A particle in a convex pentagon

The vertices are A(0, 0), B(3, 0), C(2, 3), D(1, 3) and E(0, 1). Bound the lowest eigenvalue λ of the continuum −∇² with hard walls.

Bounds are rounded outwards (lower ones down, upper ones up), and mean energies are rounded up. Gaps and errors come from the printed bounds.

Each side has a linear function d that vanishes on it, and a point's distance from it is d/|∇d|.

side | function | length | value at (3/2, 3/2) | length/distance
AB | d₁ = y | 3 | 3/2 | 2
BC | d₂ = 9 − 3x − y | √10 | 3 | 10/3
CD | d₃ = 3 − y | 1 | 3/2 | 2/3
DE | d₄ = 2x + 1 − y | √5 | 5/2 | 2
EA | d₅ = x | 1 | 3/2 | 2/3

The area is S = 6.5, the perimeter P = 10.398, and the last column adds up to Q = 8.6667. As 5d₁ + 2d₂ + 3d₄ = 21, the inradius is R ≤ 21/(5 + 2√10 + 3√5) ≤ 1.165. With j = 2.4048255… the first zero of J₀, the classical inequalities for convex regions give:

name | inequality | bound
Hersch | λ ≥ (π/2R)² | 1.817
Makai | λ ≥ (πP/4S)² | 1.578
Faber–Krahn | λ ≥ πj²/S | 2.795
Pólya–Szegő | λ ≤ j²Q/2S | 3.856
Pólya | λ ≤ (πP/2S)² | 6.315

Next, |∇ψ|² = (7/9)(∂yψ)² + (1/27)(3∂xψ − 2∂yψ)² + (2/27)(3∂xψ + ∂yψ)². The longest chords in these directions are 3×(0, 1) (between D and (1, 0)), (7/8)×(3, −2) (between B and (3/8, 7/4)) and (9/10)×(3, 1) (between A and (27/10, 9/10)). On a chord t×v, the squared derivative along v costs at least π²/t², so λ ≥ π²(7/81 + 64/1323 + 200/2187) ≥ 2.232.

Barta's bound is the infimum of −∇²φ/φ for a positive φ. With φ = d₁ d₂^0.9 d₃^0.4 d₄^0.8 d₅^0.2 that ratio is

0.9/d₂² + 0.24/d₃² + 0.8/d₄² + 0.16/d₅² + 1.8/(d₁d₂) + 0.8/(d₁d₃) + 1.6/(d₁d₄) − 0.72/(d₂d₃) + 7.2/(d₂d₄) + 1.08/(d₂d₅) − 0.64/(d₃d₄) − 0.64/(d₄d₅).

Exact Bernstein coefficients on 18 triangles show it to be at least 2.19. At (1.4, 1.3), where d = (1.3, 3.5, 1.7, 2.5, 1.4), it is 2.205. This bound is below Faber–Krahn's.

Crouzeix–Raviart elements prove λ₂ ≥ 7.03, so Temple's bound is mean − variance/(7.03 − mean). The trial states are d₁d₂d₃d₄d₅ times a polynomial. The mean energy and variance below belong to the polynomial that is best for Temple, and Rayleigh's upper bound has its own.

degree | terms | mean | variance | Temple | Rayleigh | gap/Rayleigh | time
0 | 1 | 4.1124 | 10.7 | 0.445 | 4.1124 | 89% | 6 ms
1 | 3 | 3.385 | 2.36 | 2.737 | 3.353 | 18% | 5 ms
2 | 6 | 3.514 | 2.124 | 2.909 | 3.280 | 11% | 7 ms
4 | 15 | 3.483 | 1.626 | 3.024 | 3.250 | 7.0% | 20 ms
6 | 28 | 3.5749 | 1.641 | 3.099 | 3.242 | 4.4% | 20 ms
8 | 45 | 3.652 | 1.75 | 3.133 | 3.2394 | 3.3% | 30 ms

Lehmann–Goerisch with 546 quintic finite-element functions gives 3.237359 ≤ λ ≤ 3.237360. Measured from the latter, Temple's error at degree 8 is about 51 times Rayleigh's. At E, with 153.4°, ψ grows as r^1.17, but these polynomials as r².